Ground-state conditions on ⟨ZZ⟩ for the transverse-field Ising antiferromagnet on the Shastry–Sutherland lattice with the diagonals of its squares, J = (1, 1, 1), h = 4

Spins 1/2 with Pauli matrices X, Y, Z sit on the infinite Shastry–Sutherland lattice with the diagonals of its squares. Its 2D cell has four sites (A1 to A4), and A3(0,−1) is A3 shifted by (0,−1) cells. Each cell's 14 bonds form three symmetry classes:
class 1, J₁ = 1: A1–A3, A1–A3(0,−1), A1–A4, A1–A4(−1,0), A2–A3, A2–A3(1,0), A2–A4, A2–A4(0,1) (making a connected net)
class 2, J₂ = 1: A1–A2(−1,0), A3–A4(0,1) (making dimers)
class 3, J₃ = 1: A1–A2, A1–A2(−1,−1), A3–A4, A3–A4(−1,1) (diagonals, making chains)
H = Σ J ZᵢZⱼ − h Σ Xᵢ counts each bond once, with h = 4. Bound z₃, the mean of ⟨ZZ⟩ over the class-3 bonds, from both sides, for every periodic state that has the least energy per site, e.

Bounds and ranges are rounded outwards (lower ends down, upper ends up). Widths and percentages come from the printed numbers.

Let z₁, z₂, z₃ be the means of ⟨ZZ⟩ over each class and x that of ⟨X⟩ over the sites. Then e = 2z₁ + 0.5 z₂ + z₃ − 4x. A ground state is stationary, ⟨[H, O]⟩ = 0 for any local O. It is also stable, ⟨P†[H, P]⟩ ≥ 0, as no local operator P can lower its energy (Bratteli–Kishimoto–Robinson). Both conditions are linear in the state, so they survive averaging over symmetries.

Call A1 site 0 and its neighbours A3, A4, A3(0,−1), A4(−1,0), A2(−1,0), A2, A2(−1,−1) sites 1 to 7. Then
  [H, Z₀]/2i = 4Y₀
  [H, Y₀]/2i = −4Z₀ − X₀Z₁ − X₀Z₂ − X₀Z₃ − X₀Z₄ − X₀Z₅ − X₀Z₆ − X₀Z₇
For P = aZ₀ + ibY₀, stability reads a²(4x) + 2ab(4) + b²(4x − 4z₁ − z₂ − 2z₃) ≥ 0 for all real a and b. So x > 0 and, since |⟨ZZ⟩| ≤ 1, the determinant gives 4x² + 7x ≥ 4. That alone proves x ≥ 0.453.
Stationarity of Y₀Z₁, with equivalent strings merged, is
  −x + 4⟨Y₀Y₁⟩ − 4z₁ − ⟨X₀Z₁Z₂⟩ − ⟨X₀Z₁Z₃⟩ − ⟨X₀Z₁Z₄⟩ − ⟨X₀Z₁Z₅⟩ − ⟨X₀Z₁Z₆⟩ − ⟨X₀Z₁Z₇⟩ = 0.

Any state bounds e from above. These repeat a unit along the given cell vectors, perhaps with commuting or disjoint gates on top, so that interval arithmetic can evaluate them on the infinite lattice.
optimized unit | repeated by | e ≤
four unentangled spins | (1,0) (0,1) | −4 + 10⁻⁶
four spins with 14 commuting gates exp(−iθSᶻSᶻ), one a bond, in local axes | (1,0) (0,1) | −4.1626
one 16-site cluster | (2,0) (1,−2) | −4.1206
one 16-site cluster joined by four 4-site gates | (2,−2) (1,1) | −4.1590

The matrix ⟨P†Q⟩ over any list of operators is positive semidefinite in every state. A ground state averaged over symmetries keeps its energy, so entries can be equated under translations and 8 point operations, and many vanish or coincide by spin symmetries and time reversal. Optimizing over the remaining entries, or moments, is a semidefinite program, whose dual certificate is verified in interval arithmetic. The list is centred on A1, with 1 included, and reach is the sum of an operator's sites' distances from the centre, in bonds. This positivity uses X, Y, Z to reach 2 (69); H's own bond strings to reach 4 (59); other Pauli strings on bonds to reach 2 (128). Stability uses X, Y, Z to reach 1 (24); bond strings to reach 1 (63). The equations come from those short products O of two listed operators whose commutator needs no new moment. Each row minimizes and maximizes z₃, and also e where no trial energy is assumed.
row | constraints | moments | equations | z₃ | width, of the possible 2 | e | seconds for z₃
1 | positivity, and e at most the unentangled state's | 1365 | 0 | −0.356 to 0.118 | 24% | ≥ −4.1743 | 2
2 | positivity, and e at most the best trial state's | 1365 | 0 | −0.165 to −0.047 | 5.9% | ≥ −4.1743 | 3
3 | positivity and stationarity, with no trial state | 1365 | 22 | −0.753 to 0.800 | 78% | −4.1742 to 4.6829 | 2
4 | row 3, and stability for P on one site | 1365 | 22 | −0.193 to −0.034 | 8.0% | −4.1742 to −4.0060 | 2
5 | row 3, and stability for sums of one-site operators | 1365 | 22 | −0.125 to −0.084 | 2.1% | −4.1742 to −4.1446 | 3
6 | row 5, with bond strings in those sums | 1494 | 58 | −0.111 to −0.091 | 1.0% | −4.1742 to −4.1656 | 4
7 | row 6 without stationarity | 1494 | 0 | −0.124 to −0.086 | 1.9% | −4.1743 to −4.1645 | 4
8 | row 6, and e at most the best trial state's | 1494 | 58 | −0.111 to −0.091 | 1.0% | ≥ −4.1742 | 4
9 | row 8 with longer lists | 3358 | 276 | −0.106 to −0.097 | 0.45% | ≥ −4.1727 | 33

Row 9 takes X, Y, Z to reach 3 (141) for positivity and X, Y, Z to reach 2 (69) for stability. The trial energy alone (row 2) leaves a window of 0.118, stability and stationarity alone (row 6) leave 0.02, and together (row 8) they leave 0.02. With no wavefunction at all, the conditions prove e ≤ −4.1656, which beats every trial state here.

The rows' certificates aren't printed. Row 9 gives the best lower bound on e, and row 6 the best upper one. So −4.1727 ≤ e ≤ −4.1656, which is 0.1656 to 0.1727 below the unentangled state's −4. Diagonalizing 16 sites with periods (2,0) (0,2) gives an uncertified −4.1779, which the lower bound rules out for the infinite lattice.
The result is −0.106 ≤ z₃ ≤ −0.097, from row 9. The unentangled state has 0.000, which is ruled out, and the best trial state has −0.089, which is ruled out. Row 8 also bounds other symmetry-averaged means:
mean | proved range
z₁ | −0.083 to −0.076
z₂ | −0.115 to −0.097
x | 0.961 to 0.968
ZZ on A1–A2(0,−1) (2 steps apart) | −0.009 to 0.037
ZZ on A1–A1(1,0) (2 steps apart) | 0.007 to 0.048
ZZ on A1–A1(1,−1) (3 steps apart) | −0.049 to 0.040

At other fields, row 6 needs no trial state to give:
h | z₃ | e | width of e's range, relative to its lower end
1 | −0.879 to 0.103 | −1.6812 to −1.2881 | 23%
2 | −0.450 to −0.098 | −2.3177 to −2.2444 | 3.2%
3 | −0.170 to −0.105 | −3.2219 to −3.2007 | 0.66%
5 | −0.087 to −0.078 | −5.1442 to −5.1399 | 0.084%
6 | −0.073 to −0.068 | −6.1232 to −6.1208 | 0.039%
8 | −0.055 to −0.053 | −8.0957 to −8.0947 | 0.012%